The Hartree–Fock weight in chrysene, from energy moments

Chrysene, C₁₈H₁₂, has the SMILES c1ccc2c(c1)ccc1c3ccccc3ccc21, whose order numbers its heavy atoms. It is held planar, with these (y, z) in Å and their images under (y, z) → (−y, −z): C1 (−0.07, 4.67), C2 (1.24, 4.16), C3 (1.46, 2.79), C4 (0.38, 1.87), C5 (−0.95, 2.40), C6 (−1.14, 3.81), C7 (−2.05, 1.51), C8 (−1.87, 0.15), C9 (−0.56, −0.43). Hydrogens lie on the outer bisectors, with C–H = 1.09 Å. Ĥ is the Coulomb Hamiltonian of 6 of its 18 valence π electrons (114 electrons in all are frozen) in 10 orbitals: π₇² π₈² π₉² of Hartree–Fock (RHF) in 6-31G, and the lowest 7 of the 9 virtual π combinations closest to the STO-3G space. Its rounded integrals define a finite-basis problem, not the continuum one. Energies are in mEh, with totals counted from E(RHF) = −688.416 Eh. The Fock levels are π₇ −318 (12% each on C14 and C6), π₈ −290 (11% each on C10 and C4), π₉ −267 (14% each on C16 and C7), π₁₀ 143 (14% each on C16 and C7), π₁₁ 171 (12% each on C10 and C4), π₁₂ 206, π₁₃ 258, π₁₄ 279 (11% each on C11 and C3), π₁₅ 347 (16% each on C16 and C7) and π₁₆ 382 (12% each on C1 and C13). Percentages are uncertified weights of orbitals on atoms and, below, of vectors in excitations i → a of the RHF determinant (only the largest are listed).

ψ is the lowest of 2500 ¹Ag states (in C₂h), with energy E₀. Bound w = |⟨Φ|ψ⟩|², for the RHF determinant Φ, from its Lanczos coefficients a_k (diagonal) and b_k, which encode its energy moments, and a sharp floor under the second level. Bounds are rounded outwards. Widths are taken from the printed bounds; other table entries, intermediate steps and diagnostics use unrounded values.

As exceptions, (V/D)², the share of the variance and the share of the slack come from the printed numbers.

The second ¹Ag level (27% π₇ → π₁₀), rounded down, is β = 263. A verified Cholesky factorization of Ĥ − β plus a rank-one term proves that only ψ lies below it (this step needs the whole matrix, and is not timed below). So w is Φ's whole weight below 263. These are the heaviest excitations in ψ, each with the norm V and mean energy D of its part of ĤΦ, and the first-order weight (V/D)² (all uncertified):
excitation | coupling V | energy D | (V/D)² | weight in ψ
π₈ π₉ → π₁₀ π₁₁ | 54 | 607 | 0.0079 | 0.0071
π₇ π₉ → π₁₀ π₁₂ | 44 | 695 | 0.0040 | 0.0051
π₉² → π₁₀² | 33 | 498 | 0.0044 | 0.0038
π₇ π₈ → π₁₁ π₁₂ | 36 | 685 | 0.0028 | 0.0029
π₈² → π₁₁² | 31 | 586 | 0.0028 | 0.0020

Their V² make up 29% of the variance, b₁² = 167.06². With a₁ = 0, Cantelli's inequality gives w ≥ 263²/(263² + 167.06²) ≈ 0.712. Next, a₂ = 860.22, so the Ritz values are 430.11 ∓ √(430.11² + 167.06²) = −31.30 and 891.52. As E₀ is below the first, averaging (Ĥ − 891.52)² in Φ gives w ≤ (167.06² + 891.52²)/922.82² ≈ 0.967 (Gauss). For the other side, the pivots of the Lanczos matrix minus β start from d₁ = −263, with d₂ = 860.22 − 263 + 167.06²/263 = 703.3. Closing the chain with a* = β + b₂²/d₂ = 263 + 301.71²/703.3 = 392.4 makes β an eigenvalue, with the levels −40.4, 263 and 1030.1 (Gauss–Radau) and the lowest eigenvector (1, −0.2420, 0.1687). No spectrum with these moments has less weight below β (Chebyshev–Markov–Stieltjes), so w ≥ 1/(1 + 0.2420² + 0.1687²) ≈ 0.919.

Repeating this for 8 steps (22 ms to find a_k and b_k), the lowest levels also enclose E₀ (Lehmann, Ritz). The last column uses the uncertified w = 0.95510:
k | a_k | b_k | d_k | a* | E₀ ≥ | E₀ ≤ | w ≥ | w ≤ | width/(1 − w)
1 | 0 | 167 | −263 | 157 | −106.2 | 0 | 0.712 | 1 | 6.4
2 | 860 | 302 | 703 | 392 | −40.5 | −31.3 | 0.919 | 0.967 | 1.1
3 | 1280 | 557 | 888 | 612 | −35.5 | −33.8 | 0.947 | 0.959 | 0.27
4 | 1479 | 629 | 866 | 720 | −34.72 | −34.34 | 0.9531 | 0.9562 | 0.069
5 | 1760 | 821 | 1040 | 911 | −34.56 | −34.45 | 0.9544 | 0.9555 | 0.024
6 | 1959 | 775 | 1048 | 837 | −34.514 | −34.487 | 0.95491 | 0.95523 | 0.0071
7 | 1902 | 827 | 1065 | 905 | −34.5027 | −34.4954 | 0.955043 | 0.955141 | 0.0022
8 | 2050 | 849 | 1144 | 893 | −34.4996 | −34.4976 | 0.955085 | 0.955115 | 0.00067

At k = 3, 68% of the slack is in the lower bound, whose spectrum puts 0.020 at 263. The true second level has 1.1×10⁻⁵, and the heaviest excited levels have 0.0042 at 401 (34% π₉² → π₁₀²), 0.0021 at 460 (26% π₈ π₉ → π₁₀ π₁₁) and 0.0025 at 746 (5.5% π₇ π₈ → π₁₁ π₁₅), uncertified. Lowering β to 114 or 25 would leave w ≥ 0.924 or 0.806. Knowing E₀ = −34.50 would give Eckart's w ≥ 263/297.50 ≈ 0.884, and Gordon's w ≤ 1/(1 + (34.50/167.06)²) ≈ 0.960, and then [0.9492, 0.9560] at k = 2, [0.9540, 0.9553] at k = 3 and [0.95486, 0.95516] at k = 4.